Moment hierarchy for the spin-1/2 Heisenberg model on the pendant-spin fluorite net, J = (1, 1, 1)

Spins 1/2 sit on the infinite fluorite net with one extra site hanging from every site. Its 3D cell has six sites (A, B1, B2, C, D1, D2), and B1(−1,0,0) is B1 shifted by (−1,0,0) cells. Each cell's eleven bonds form three symmetry classes:
class 1, J₁ = 1: A–B1, A–B1(−1,0,0), A–B1(0,−1,0), A–B1(0,0,1), A–B2, A–B2(1,0,0), A–B2(0,1,0), A–B2(0,0,−1) (making a connected net)
class 2, J₂ = 1: A–C (to the pendant sites, making dimers)
class 3, J₃ = 1: B1–D2, B2–D1 (to the pendant sites, making dimers)
H = Σ J Sᵢ·Sⱼ counts each bond once, with ħ = 1. Bound the ground-state energy per site, e.

Bounds and proved ranges are rounded outwards (lower ends down, upper ends up), and a tiny safety margin can shift even round values. Gaps and percentages come from the printed numbers.

Let c₁, c₂, c₃ be the means of ⟨S·S⟩ over each class. Then e = (4/3)c₁ + (1/6)c₂ + (1/3)c₃. Squares give a first bound. Their four-spin terms cancel by S×S = iS, and an unbonded pair is given its extreme S·S.
Let S be A's spin, and L₁ the sum over B1, B1(−1,0,0), B1(0,−1,0), B1(0,0,1), B2, B2(1,0,0), B2(0,1,0), B2(0,0,−1) and L₂ the spin of C. For U = −2.79 S − 0.21 L₁ − 0.5 L₂ + iS×(0.43 L₁ + L₂) and V = 1.4 + S·(0.43 L₁ + L₂),
  0 ≤ U†·U + V² = 7.798075 + 4.4097 S·L₁ + 9.17 S·L₂ + 0.182775 L₁² + 0.855 L₁·L₂ + L₂².
On average S·L₁ = 8c₁, S·L₂ = c₂, L₁² ≤ 20, L₁·L₂ ≤ 2 and L₂² = 0.75, so 35.2776 c₁ + 9.17 c₂ ≥ −13.913575.
Let S be B1's spin, and L₁ the sum over A, A(1,0,0), A(0,1,0), A(0,0,−1) and L₃ the spin of D2. For U = −2.08 S − 0.22 L₁ − 0.5 L₃ + iS×(0.44 L₁ + L₃) and V = 1.04 + S·(0.44 L₁ + L₃),
  0 ≤ U†·U + V² = 4.3264 + 3.2736 S·L₁ + 6.32 S·L₃ + 0.1936 L₁² + 0.88 L₁·L₃ + L₃².
On average S·L₁ = 4c₁, S·L₃ = c₃, L₁² ≤ 6, L₁·L₃ ≤ 1 and L₃² = 0.75, so 13.0944 c₁ + 6.32 c₃ ≥ −7.118.
Multiplying by 0.01822 and 0.05274 and adding gives e ≥ −0.62891 + R, with the remainder R = −0.00003 c₁ − 0.00042 c₂ + 0.00002 c₃ (rounded away from zero). Since c₁ ≤ 1/4, c₂ ≤ 1/4 and c₃ ≥ −3/4, R ≥ −0.00013. So e ≥ −0.6291.

Any state bounds e from above. These repeat a unit along the given cell vectors, perhaps with commuting or disjoint gates on top, so that interval arithmetic can evaluate them on the infinite lattice.
optimized unit | repeated by | e ≤
six unentangled spins | (1,0,0) (0,1,0) (0,0,1) | −0.4583
six spins with 11 commuting gates exp(−iθSᶻSᶻ), one a bond, in local axes | (1,0,0) (0,1,0) (0,0,1) | −0.5560
one 16-site and one 8-site cluster | (1,0,0) (1,−2,0) (0,1,2) | −0.5311
one 16-site and one 8-site cluster joined by three 4-site gates | (1,1,1) (1,−1,1) (1,−1,−1) | −0.5475

The matrix ⟨P†Q⟩ over any list of operators is positive semidefinite in every state. A ground state averaged over symmetries keeps its energy, so entries can be equated under translations and 48 point operations, and many vanish or coincide by spin symmetries and time reversal. Optimizing over the remaining entries, or moments, is a semidefinite program, whose dual certificate is verified in interval arithmetic. Lists are centred on A, B1, C and D1, with 1 included, and reach is the sum of an operator's sites' distances from the centre, in bonds. For example, with A, B1, C as sites 0 to 2, the matrix's real part, summed over components, includes
P \ Q | S₀ | S₁ | S₂ | iS₀×S₁ | iS₀×S₂
S₀ | 3/4 | c₁ | c₂ | −c₁ | −c₂
S₁ | c₁ | 3/4 | ⟨S₁·S₂⟩ | c₁ | 0
S₂ | c₂ | ⟨S₁·S₂⟩ | 3/4 | 0 | c₂
iS₀×S₁ | −c₁ | c₁ | 0 | 3/8 − (1/2)c₁ | (1/2)⟨S₁·S₂⟩
iS₀×S₂ | −c₂ | 0 | c₂ | (1/2)⟨S₁·S₂⟩ | 3/8 − (1/2)c₂

rung | operators added (how many at each centre) | moments | e ≥ | relative gap to −0.5560 | uncertified c₁, c₂, c₃ | seconds
1 | Sᵢ to reach 1 (10+6+2+2) | 9 | −1.3751 | 147% | −0.750, −0.750, −0.750 | <0.1
2 | Sᵢ to reach 2 (30+32+10+6) | 33 | −1.3751 | 147% | −0.750, −0.750, −0.750 | <0.1
3 | Sᵢ·Sⱼ on bonds to reach 5 (125+119+41+37) | 165 | −0.8793 | 58% | −0.454, −0.504, −0.569 | 0.5
4 | Sᵢ×Sⱼ on bonds to reach 3 (41+37+9+5) | 234 | −0.6093 | 9.6% | −0.294, −0.372, −0.467 | 0.7
5 | rank-2 SᵢSⱼ on bonds to reach 5 (125+119+41+37) | 428 | −0.6093 | 9.6% | −0.294, −0.372, −0.467 | 2
6 | products of spins two steps apart to reach 2 (168+108+24+12) | 1198 | −0.5828 | 4.8% | −0.267, −0.363, −0.500 | 5
7 | three-spin products to reach 2 (144+40+0+0) | 1198 | −0.5815 | 4.6% | −0.267, −0.360, −0.497 | 6
8 | Sᵢ to reach 3 (90+78+30+32); Sᵢ·Sⱼ on bonds to reach 7 (293+275+125+119); Sᵢ×Sⱼ on bonds to reach 5 (125+119+41+37); rank-2 SᵢSⱼ on bonds to reach 7 (293+275+125+119); three-spin products to reach 4 (320+192+32+16) | 3270 | −0.5752 | 3.5% | −0.266, −0.356, −0.483 | 67
Rank 2 is the symmetric traceless part of the tensor product, and pairs two steps apart get all three products. Three-spin products live on connected triples, as Sᵢ(Sⱼ·Sₖ) and Sᵢ·(Sⱼ×Sₖ). The levels of a two-arm star require c₁ + c₃ ≥ −1, but rungs 1, 2 and 3 have −1.500, −1.500 and −1.023. Rung 4 has −0.761. Here and below, a list inherits the bound of any list that it contains, where that is higher than its own solve gave.

Starting from rung 7's −0.5815, each group of operators is either dropped or extended by one shell, and the extensions' gains were used to choose rung 8:
operators | e ≥ if dropped | next reach (how many) | moments | e ≥ if extended
Sᵢ | −0.5881 | 3 (90+78+30+32) | 1379 | −0.5782
Sᵢ·Sⱼ on bonds | −0.5818 | 7 (293+275+125+119) | 1642 | −0.5815
Sᵢ×Sⱼ on bonds | −0.5881 | 5 (125+119+41+37) | 1198 | −0.5788
rank-2 SᵢSⱼ on bonds | −0.5815 | 7 (293+275+125+119) | 2514 | −0.5815
products of spins two steps apart | −0.5909 | not run | – | –
three-spin products | −0.5828 | 3 (272+168+32+16) | 1198 | −0.5800
Dropping products of spins two steps apart costs most, 0.0094 or 37% of that rung's gap. Of the extensions that were run, that of Sᵢ gains most, 0.0033 or 13% of that rung's gap. Adding Sᵢ·Sⱼ on bonds gained 0.4958 at first, but only 0.0003 of that is lost by dropping them now.

Rung 8 raises the −0.6291 worked out above to −0.5752, with a separate certificate that isn't printed. So −0.5752 ≤ e ≤ −0.5560, which is 0.0977 to 0.1169 below the unentangled state's −0.4583. Quantum Monte Carlo on 1296 sites at temperature 1/40 gives an uncertified −0.5640 ± 0.0001, 58% of the way from the lower bound to the upper. Minimizing and maximizing a mean under rung 7 and e ≤ −0.5560 bounds it too.
symmetry-averaged mean | rung 8, uncertified | best trial state | proved range
c₁ | −0.266 | −0.261 | −0.301 to −0.198
c₂ | −0.356 | −0.346 | −0.542 to −0.133
c₃ | −0.483 | −0.452 | −0.622 to −0.327
S·S on A–D1 (2 steps) | 0.216 | not run | 0.133 to 0.244
S·S on A–A(1,0,0) (2 steps) | 0.200 | not run | ≥ 0.102
S·S on A–B1(1,−1,0) (3 steps) | −0.187 | not run | −0.269 to −0.036
S·S on A–C(1,0,0) (3 steps) | −0.225 | not run | not run
S·S on A–D1(1,1,0) (4 steps) | 0.198 | not run | not run

At other values of J₃, rung 7 and a state with commuting gates, its repeating unit and angles chosen afresh for each row, give these bounds, beside the rung's uncertified means:
J₃ | e ≥ | e ≤ | relative gap | c₁ | c₂ | c₃ | S·S on A–D1
0.25 | −0.4744 | −0.4616 | 2.8% | −0.29 | −0.32 | −0.34 | 0.23
0.5 | −0.5055 | −0.4887 | 3.4% | −0.29 | −0.33 | −0.41 | 0.23
0.75 | −0.5416 | −0.5203 | 4.1% | −0.28 | −0.34 | −0.46 | 0.22
1.25 | −0.6242 | −0.5955 | 4.8% | −0.26 | −0.38 | −0.53 | 0.21
1.5 | −0.6690 | −0.6381 | 4.8% | −0.25 | −0.40 | −0.55 | 0.20
2 | −0.7648 | −0.7312 | 4.6% | −0.22 | −0.44 | −0.60 | 0.19